Ground state of 24 particles with the Riesz repulsion 1/r² in an annulus

24 identical classical particles are confined to the flat annulus 0.5 ≤ ρ ≤ 1. Each of the 276 pairs adds v = 1/r², with r the straight-line distance. Enclose the lowest energy E₀ over all configurations.

Bounds, including the cost of any other n, are rounded outwards (lower ones down, upper ones up) after allowing for numerical error, which can move even a round value. Gaps come from the printed bounds.

The tangent in r² at r = 1.44 gives v ≥ 0.9645 − 0.23257r² (rounded outwards). All points lie in a ball of squared radius 1, so Σ_pairs r² ≤ 576, and E₀ ≥ 132. A regular 24-gon at ρ = 1 has the distances 0.261, 0.518, 0.765, 1, 1.218, 1.414, 1.587, 1.732, 1.848, 1.932, 1.983, 2. Unrounded, they give v = 14.7, 3.73, 1.71, 1.00, 0.675, 0.500, 0.397, 0.333, 0.293, 0.268, 0.254, 0.250, so E₀ ≤ 576.

The best of 600 numerical descents (no symmetry), with its particles grouped by ρ, and with distances and energies from the unrounded positions:
particles | ρ | azimuths φ (°) | nearest r | Σv within
7 | 0.505 | 33 84 136 187 239 290 342 | 0.439 | 54.804
17 | 1 | 0 21 42 63 85 106 127 148 169 191 212 233 254 275 296 318 339 | 0.366 | 204.004
Pairs between rows add 159.820. The total, verified and rounded up, gives E₀ ≤ 418.63.

Let K(x, x′) = Σ_m K_m(ρ, ρ′) cos m(φ − φ′). If each K_m is a positive semidefinite form in a few functions of ρ, then Σ_ij K, with i = j included, is a sum of squares. Subtracting it and sharing the one-body terms among the pairs gives E₀ ≥ 276 min [v − 2K(x, x′) + W(x) + W(x′)] with W = −K(x, x)/23. With functions adapted to the trial configuration above, a semidefinite program picks K at sampled positions, and the minimum is then bounded rigorously on small cells that cover all positions. Its dual, the relaxed optimum, is a pair distribution that no configuration need have. The table gives its (uncertified) particle count and mean ρ in zones cut midway between the rows above. Gaps are relative to 24a|v′(a)| = 356, with a = 0.367 the median nearest distance.
functions for m = 0, 1, … | relaxed optimum | lower bound | gap | seconds
3 2 1 1 1 1 | 3.31 at 0.5, 20.69 at 1 | 318.9 | 28% | 6.4
3 2 2 2 2 1 1 1 1 | 5.29 at 0.5, 18.71 at 1 | 382.1 | 10% | 7.2
5 3 3 3 3 3 2 2 2 1 1 1 1 | 6.5 at 0.5, 17.5 at 1 | 414.34 | 1.2% | 8.8
6 5 5 5 4 4 4 4 3 3 3 3 2 2 1 1 1 1 1 | 6.92 at 0.5, 17.08 at 1 | 418.41 | 0.062% | 11
8 7 6 6 6 6 6 6 5 5 5 5 4 4 4 3 3 3 2 2 2 1 1 1 1 1 1 | 6.94 at 0.5, 17.06 at 1 | 418.46 | 0.048% | 17

A harmonic costs nothing on a thin ring where its own sum vanishes. On the trial's largest row, the unrounded angles give Σ_ij cos m(φ − φ′) = 0, 0, 2×10⁻⁵, 3×10⁻⁶, 0, 2×10⁻⁸, 0.003, 0, 0, 0.01, 5×10⁻⁸, 0, 3×10⁻⁵, 0.0004 for m = 1 to 14. Most of the best kernel's gap of 0.17 is lost in passing from sampled positions to whole cells.

The number n of particles with ρ < 0.75 is 7 in the trial and 6.94 in the best kernel's relaxed optimum. Once n is fixed, pairs with two, one or no particles there can have separate minima. For n = 7 a new kernel gives 21 × 1.54796 + 119 × 1.54204 + 136 × 1.48893 ≥ 418.50. One more kernel is made for n = 0 to 6 together and one for n = 8 to 24 together (36 s in all), and each n takes the best bound from any kernel, the earlier ones included:
n | E, at least
0 to 4 | 434.12
5 | 427.78
6 | 421.08
7 | 418.50
8 | 422.33
9 | 428.16
10 to 24 | 434.05
Every ground state thus has n = 7, and any other n costs at least 2.4 more. In all, 418.50 ≤ E₀ ≤ 418.63, a gap of 0.037% against the tangent's 81%.